Partition function of an Ising spin glass on the Chvátal graph

Spins σ = ±1 on sites a to l have H = −ΣJσσ′ over 24 bonds.
J = 1: ae, ag, cg, ci, ef, ei, fk, ik
J = −1: ab, cd, de, dj, gk, jl
J = 3: bc, bf, bh, fl, jk
J = −3: aj, dh, gl, hi, hl
Bound ln Z at kT = 3.

Bounds are rounded outwards (lower ones down, upper ones up), and the gaps between them come from the printed numbers.

As a trial state, keep only the tree aj, bc, cd, dh, ef, fl, gk, gl, hi, hl, jk. Correlations multiply along it, with t₁ = tanh(1/3) = 0.3215 and t₃ = tanh(1) = 0.7616, so the other bonds' J⟨σσ⟩ are: ab via jkglhdc, −t₁²t₃⁶; ae via jkglf, −t₁²t₃⁴; ag via jk, t₁t₃²; bf via cdhl, −3t₁t₃⁴; bh via cd, 3t₁t₃²; cg via dhl, t₁t₃³; ci via dh, −t₁t₃²; de via hlf, −t₁t₃³; dj via hlgk, −t₁t₃⁴; ei via flh, t₁t₃³; fk via lg, t₁t₃²; ik via hlg, t₁t₃³; jl via kg, −t₁t₃². Gibbs–Bogoliubov adds (3t₁t₃² + 2t₁t₃³ − 4t₁t₃⁴ − t₁²t₃⁴ − t₁²t₃⁶)/T to 12 ln 2 + 8 ln cosh(1) + 3 ln cosh(1/3), so ln Z ≥ 12.070. Retuning the tree's correlations gives 12.112, with cd moving most, to −0.53.

If a random tree contains each bond with probability ρ, then H is the mean of tree models with couplings J/ρ, and convexity bounds ln Z from above. With the three trees
ab, bc, bf, ci, de, dh, fk, gk, gl, hi, jl
aj, bf, cd, dj, ef, ei, fl, gl, hl, ik, jk
ae, ag, aj, bc, bh, cg, dh, fl, hi, hl, jk
equally likely, ln Z ≤ 12 ln 2 + (14/3) ln cosh(1) + 6 ln cosh(3/2) + (1/3) ln cosh(3) ≤ 16.245. Weighting all spanning trees by Π|J| makes ρ = |J| times the effective resistance: it runs from about 0.28 on jl to about 0.67 on jk. The unrounded values give 16.272.

Any n sites can hold Σρ ≤ n − 1, and within that limit the best ρ evens out |J|/ρ. The densest part is the whole graph, with Σ|J| = 44 for eleven tree bonds. So ln Z ≤ 12 ln 2 + 11 ln cosh(4/3) ≤ 16.099, whatever the signs.

Splitting Z by the relative signs of some spins merges them into one, which feels the sum of their fields. Each line bounds one branch's ln Z with its own best ρ, after any constant ΣJσσ′/T among the merged spins.
f = h: field 6b − 3d + e − 3i + k; 11 ln 2 + ln cosh(2) + 3 ln cosh(11/9) + 6 ln cosh(7/6) ≤ 14.1830
f = −h: field 3d + e + 3i + k + 6l; 11 ln 2 + ln cosh(2) + 7 ln cosh(25/21) + 2 ln cosh(7/6) ≤ 14.1822
f = h = i: field 6b + c − 3d + 2e + 2k; −1 + 10 ln 2 + ln cosh(2) + 2 ln cosh(4/3) + 6 ln cosh(7/6) ≤ 12.068
f = h = −i: field 6b − c − 3d; 1 + 10 ln 2 + ln cosh(2) + 2 ln cosh(4/3) + 5 ln cosh(1) + ln cosh(2/3) ≤ 13.048
f = −h = i: field c + 3d + 2e + 2k + 6l; 1 + 10 ln 2 + ln cosh(2) + 6 ln cosh(11/9) + 2 ln cosh(7/6) ≤ 14.063
f = −h = −i: field −c + 3d + 6l; −1 + 10 ln 2 + ln cosh(2) + 7 ln cosh(23/21) + ln cosh(2/3) ≤ 11.021
f = h = i = d: field 6b + e − j + 2k; −2 + 9 ln 2 + ln cosh(2) + 6 ln cosh(10/9) + ln cosh(2/3) ≤ 8.896
f = h = i = −d: field 6b + 2c + 3e + j + 2k; 9 ln 2 + ln cosh(2) + ln cosh(5/3) + 6 ln cosh(7/6) ≤ 11.969
f = h = −i = d: field 6b − 2c − e − j; 9 ln 2 + ln cosh(2) + ln cosh(5/3) + 5 ln cosh(1) + ln cosh(2/3) ≤ 10.949
f = h = −i = −d: field 6b + e + j; 2 + 9 ln 2 + ln cosh(2) + 6 ln cosh(1) + ln cosh(2/3) ≤ 12.374
f = −h = i = d: field e − j + 2k + 6l; 2 + 9 ln 2 + ln cosh(2) + 4 ln cosh(5/4) + ln cosh(1) + 2 ln cosh(2/3) ≤ 12.956
f = −h = i = −d: field 2c + 3e + j + 2k + 6l; 9 ln 2 + ln cosh(2) + 5 ln cosh(19/15) + 2 ln cosh(7/6) ≤ 11.946
f = −h = −i = d: field −2c − e − j + 6l; 9 ln 2 + ln cosh(2) + 6 ln cosh(10/9) + ln cosh(2/3) ≤ 10.896
f = −h = −i = −d: field e + j + 6l; −2 + 9 ln 2 + ln cosh(2) + 4 ln cosh(13/12) + ln cosh(1) + 2 ln cosh(2/3) ≤ 8.407
The table sums Z over these branches and those of further splits, giving each its own retuned tree for the lower bound. The spins are picked greedily for the upper bound, in an untimed search. Gaps are relative to ln Z − 12 ln 2, which by enumeration is 4.477.
spins merged | ln Z ≥ | ln Z ≤ | gap | time
fh | 12.549 | 14.876 | 52% | 0.1 s
fhi | 12.613 | 14.499 | 42% | 0.2 s
fhid | 12.647 | 13.906 | 28% | 0.4 s
fhidj | 12.712 | 13.680 | 22% | 0.6 s
fhidjg | 12.761 | 13.249 | 11% | 0.9 s
fhidjga | 12.784 | 12.985 | 4.5% | 1 s
fhidjgab | 12.795 | 12.796 | 0.022% | 0.2 s

Of 17 rings of 4 bonds, 11 are frustrated; of 44 rings of 5 bonds, 21 are frustrated. Enumeration gives the levels −26 (×28), −22 (×58), −18 (×158), −14 (×268), … and ln Z = 12.795. Bethe's choice ρ = 1 gives 13.419, which the bounds already show to be too high. At other temperatures, without branching, ln Z is bounded as follows.
T | tree ≥ | exact | reweighted ≤
12 | 8.60 | 8.67 | 8.92
6 | 9.39 | 9.65 | 10.61
3/2 | 19.86 | 20.83 | 30.08
3/4 | 36.85 | 38.01 | 59.37